Bounds on the strength of the ¹A₁ → ¹B₂ line of cyclopentadienethione

Cyclopentadienethione, C₅H₄S, is the planar ring C(S)–CH–CH–CH–CH, numbered 1 to 5 in that order, with S6 on C1. The ring atoms lie on a circle in the yz plane, with z pointing from its centre to C1 and numbers increasing from +z towards +y, and outside bonds are radial. Its bonds, and their symmetric copies, are C1–C2 = 1.48, C2–C3 = 1.36, C3–C4 = 1.48, C1–S6 = 1.63 and C–H = 1.09 Å. Ĥ is the Coulomb Hamiltonian of 6 π electrons (44 more are frozen) in 6 orbitals: π₁² π₂² π₃² of Hartree–Fock (RHF) in cc-pVDZ, and the 3 virtual π combinations closest to the STO-3G space. Its rounded integrals define a finite-basis problem, not the continuum one. Energies are in mEh, with totals counted from E(RHF) = −589.152 Eh. The Fock levels are π₁ −519 (23% on C1), π₂ −373 (51% on S6), π₃ −331 (33% each on C2 and C5), π₄ 67 (33% on S6), π₅ 330 (35% on C1) and π₆ 341 (33% each on C3 and C4). Percentages are uncertified weights of orbitals on atoms and, below, of vectors in excitations i → a of the RHF determinant (only the largest are listed). The active orbitals are then relaxed to minimize the mean energy of the two states below (CASSCF), and keep their names.

ψ₀ is the lowest of 95 ¹A₁ states and ψ₁ the lowest of 80 ¹B₂ states (in C₂v), ω above it. Bound T = |⟨ψ₁|Σy|ψ₀⟩|, with the sum over electrons, in bohr, and this component's oscillator strength f = ⅔ωT² (ω in Eh), given sharp floors under the next level of each symmetry. The trial pairs φ₀, φ₁ start from the determinant with RHF's occupations and its best combination of single excitations (rank 0/1), and are improved by the Ritz method in their Krylov spaces. Bounds are rounded outwards. Widths are taken from the printed bounds; other table entries, intermediate steps and diagnostics use unrounded values.

As an exception, the bounds on f come from the printed ones on T and ω. The sines s₀ and s₁ and the margin e are rounded up, and the percentage after “at least” down.

ψ₁ is 57% π₃ → π₄, 24% π₂ π₃ → π₄² and 4.2% π₁ π₃ → π₄². The second levels, rounded down and proved by untimed Cholesky factorizations, are β = 128 for ¹A₁ (21% π₁ → π₄) and 172 for ¹B₂ (40% π₂ π₃ → π₄²). Filling the highest eigenvalues of y in these orbitals, 2.28, 1.43 and 0, with 6 electrons gives ‖Σy‖ ≤ 7.5.

A trial state with mean energy E and spread σ is within an angle tan θ ≤ σ/(β − E) of its target; call the resulting sines s₀ and s₁. Let t = |⟨φ₁|Σy|φ₀⟩|, and let Δ_j = √(‖Σy φ_j‖² − t²) be the size of whatever else the operator makes of φ_j. Splitting each ψ along and across its φ, Cauchy–Schwarz puts T within e = s₁Δ₀ + s₀Δ₁ + s₀s₁‖Σy‖ of t cos θ₀ cos θ₁.

At Krylov 12, tan θ₀ ≤ 0.1116/(128 + 81.0590) and tan θ₁ ≤ 0.3082/(172 − 37.1707), so s₀ = 0.000534 and s₁ = 0.00229. There t = 0.06425, Δ₀ = 1.40 (69% π₃ → π₅ and 15% π₂ → π₆) and Δ₁ = 2.08 (24% π₁ → π₄ and 17% π₂ π₃ → π₄ π₆). So e = 0.00229×1.40 + 0.000534×2.08 + 0.000534×0.00229×7.5 ≈ 0.0044, and T lies between 1.0000×0.06425 − e and 0.06425 + e, in [0.0599, 0.0686]. Temple's corrections σ²/(β − E) are 5.96×10⁻⁵ and 0.000704, which put ω in [118.228, 118.230] about E₁ − E₀ = 118.2297.
trial pair | dimensions | ms | t | Δ₀ | Δ₁ | s₀ | s₁ | T | ω | f
rank 0/1 | 1/4 | 0.3 | 0.3186 | 1.59 | 2.42 | 0.870 | 0.967 | [0, 11] | [−534, 511] | ≤ 42
Krylov 2 | 2/2 | 0.3 | 0.2411 | 1.43 | 2.22 | 0.471 | 0.709 | [0, 4.8] | [61, 206] | [0, 3.2]
Krylov 4 | 4/4 | 0.5 | 0.1314 | 1.38 | 2.06 | 0.136 | 0.528 | [0, 1.7] | [80, 132] | [0, 0.26]
Krylov 6 | 6/6 | 0.8 | 0.07957 | 1.39 | 2.08 | 0.0411 | 0.149 | [0, 0.42] | [115.6, 119.1] | [0, 0.015]
Krylov 8 | 8/8 | 1 | 0.06738 | 1.39 | 2.08 | 0.0112 | 0.0348 | [0, 0.15] | [118.08, 118.28] | [0, 0.0018]
Krylov 12 | 12/12 | 1 | 0.06425 | 1.40 | 2.08 | 0.000534 | 0.00229 | [0.0599, 0.0686] | [118.228, 118.230] | [0.000282, 0.000371]
Krylov 16 | 16/16 | 2 | 0.06427 | 1.40 | 2.08 | 3.01×10⁻⁵ | 0.000107 | [0.06405, 0.06448] | [118.229, 118.230] | [0.000323, 0.000328]

At Krylov 16, 70% of e comes from the upper state's angle alone; the upper state is 135 below its β, and the lower one 209. T's interval, of first order in the errors, is 0.67% of its middle wide, while ω's, of second order, is 0.00085%. This space has no diffuse or outer correlating orbitals, so the real line can lie far from the model's. The starting pair gives f = 0.00828, at least 2420% too high.